Spin-polarized electrons in the n = 0 Landau level at ν = 1/3 with Rytova–Keldysh repulsion: bounds in the thermodynamic limit

Spin-polarized electrons are restricted to the n = 0 Landau level of the infinite plane, at filling ν = 1/3. In units of the magnetic length ℓ and e²/ℓ, the potential's Fourier transform is 2πf(q)/q with f = 1/(1 + 5 q), the level's form factor is F(q) exp(−q²/4) with F = 1, and a uniform background cancels the q = 0 term. Bound e, the least energy per particle of a translation-invariant state.

Bounds are rounded outwards (lower ones down, upper ones up). Gaps come from the printed numbers.

A full level has the exchange energy −X, with X = ½∫ f F² exp(−q²/2) dq ≈ 0.18719 (rounded up), and uniform Hartree–Fock has e₀ = −νX ≈ −0.0624. Fourier components b_G of the local filling add Σ b_G² U(G)/(2ν), where U is the direct minus the exchange potential. These periodic states (the crystals are triangular), averaged over translations, bound e from above. Each shows its first shells with |b_G| > 0.002, with U at the unrounded G, and r collects the other shells and the rounding.
Stripes of wave number 1.35, G ≈ 1.35, 2.70, 5.40: e₀ + (3/2)·[2·0.276²·(−0.276) + 2·0.138²·(−0.228) + 2·0.069²·(−0.144) + r] ≤ −0.142, with r ≈ −0.001.
Electron crystal, G ≈ 1.56, 2.69, 3.11: e₀ + (3/2)·[6·0.182²·(−0.278) + 6·0.055²·(−0.229) + 6·0.029²·(−0.210) + r] ≤ −0.1531, with r ≈ −6.6×10⁻⁵.
Two-electron bubbles, G ≈ 1.10, 1.90, 2.20: e₀ + (3/2)·[6·0.172²·(−0.255) + 6·0.013²·(−0.268) + 6·0.021²·(−0.254) + r] ≤ −0.144, with r ≈ −0.0085.
Three-electron bubbles, G ≈ 0.90, 1.56, 1.80: e₀ + (3/2)·[6·0.170²·(−0.209) + 6·0.006²·(−0.278) + 6·0.027²·(−0.272) + r] ≤ −0.132, with r ≈ −0.009.

The pair projector on relative angular momentum m has the Fourier transform 4π L_m(q²) exp(−q²/2), with Laguerre's L_m. A positive-definite interaction costs at least its Hartree energy less its self-energy, which for that projector is ν − (−1)^m per particle. Pairs with even m don't occur, so their energies can be changed freely, and the others can be lowered. So add any pair energies w_m with w_m ≤ 0 for odd m and P(q) = f F² + 2q Σ w_m L_m(q²) ≥ 0 for q ≥ 0. Then e ≥ −X − (2/3) Σ_even w_m + (4/3) Σ_odd w_m.
With w₀, …, w₂ = −0.0488, −0.0095, 0, Σ w_m L_m(x) = −0.0583 + 0.0095 x, at x = q². An exact root count shows P ≥ 0, with a local minimum of 0.00029 at q ≈ 1.73. So e ≥ −0.18719 + (−2/3)·(−0.0488) + (4/3)·(−0.0095) ≥ −0.1674.
With w₀, …, w₄ = −0.0588, −0.0139, −0.0025, 0, 0.0005, Σ w_m L_m(x) = −0.0747 + 0.0169 x + 0.0005 x²/2! − 0.002 x³/3! + 0.0005 x⁴/4!, at x = q². An exact root count shows P ≥ 0, with local minima of 0.00071 at q ≈ 1.59 and 0.011 at q ≈ 2.99. So e ≥ −0.18719 + (−2/3)·(−0.0608) + (4/3)·(−0.0139) ≥ −0.1652.

The table gives the best such bound, with w_m to six places, as more m are used, so its rows are separate certificates that can beat the more coarsely rounded working above. It also describes the dual optimum (uncertified): the rings where P = 0, which carry all its structure factor, and its pairs per particle in each channel, which would be 2/3 without correlations.
m ≤ | e ≥ | gap | first rings, q | pairs, m = 1, 3, … | time
0 | −0.1872 | 38% | – | – | 70 ms
2 | −0.1673 | 16% | 1.73 | 0 | 70 ms
4 | −0.1650 | 13% | 1.59, 3.08 | 0, 6×10⁻⁶ | 60 ms
6 | −0.1650 | 13% | 1.59, 3.08 | 0, 6×10⁻⁶, 3.20 | 0.1 s
8 | −0.1650 | 13% | 1.59, 3.08 | 0, 1×10⁻⁵, 3.20, 0.46 | 0.1 s
12 | −0.1648 | 13% | 1.57, 2.63, 3.21 | 0, 0.14, 2.68, 0.24 | 0.2 s
20 | −0.1647 | 13% | 1.55, 2.25, 2.88 | 0, 0.19, 2.47, 0.45 | 0.4 s
32 | −0.1646 | 13% | 1.55, 2.14, 2.59 | 0, 0.20, 2.42, 0.51 | 0.6 s
So −0.1646 ≤ e ≤ −0.1531, with the lower bound from the row m ≤ 32, whose own certificate isn't printed. Gaps are shares of e₀ − (−0.1531) = 0.0907, and include the trial state's error.

Other fillings, with m ≤ 20:
ν | e ≥ | e ≤ | best state tried
1/6 | −0.1430 | −0.1377 | electron crystal
1/4 | −0.1560 | −0.1476 | electron crystal
2/5 | −0.1696 | −0.1561 | electron crystal
1/2 | −0.1751 | −0.1597 | electron crystal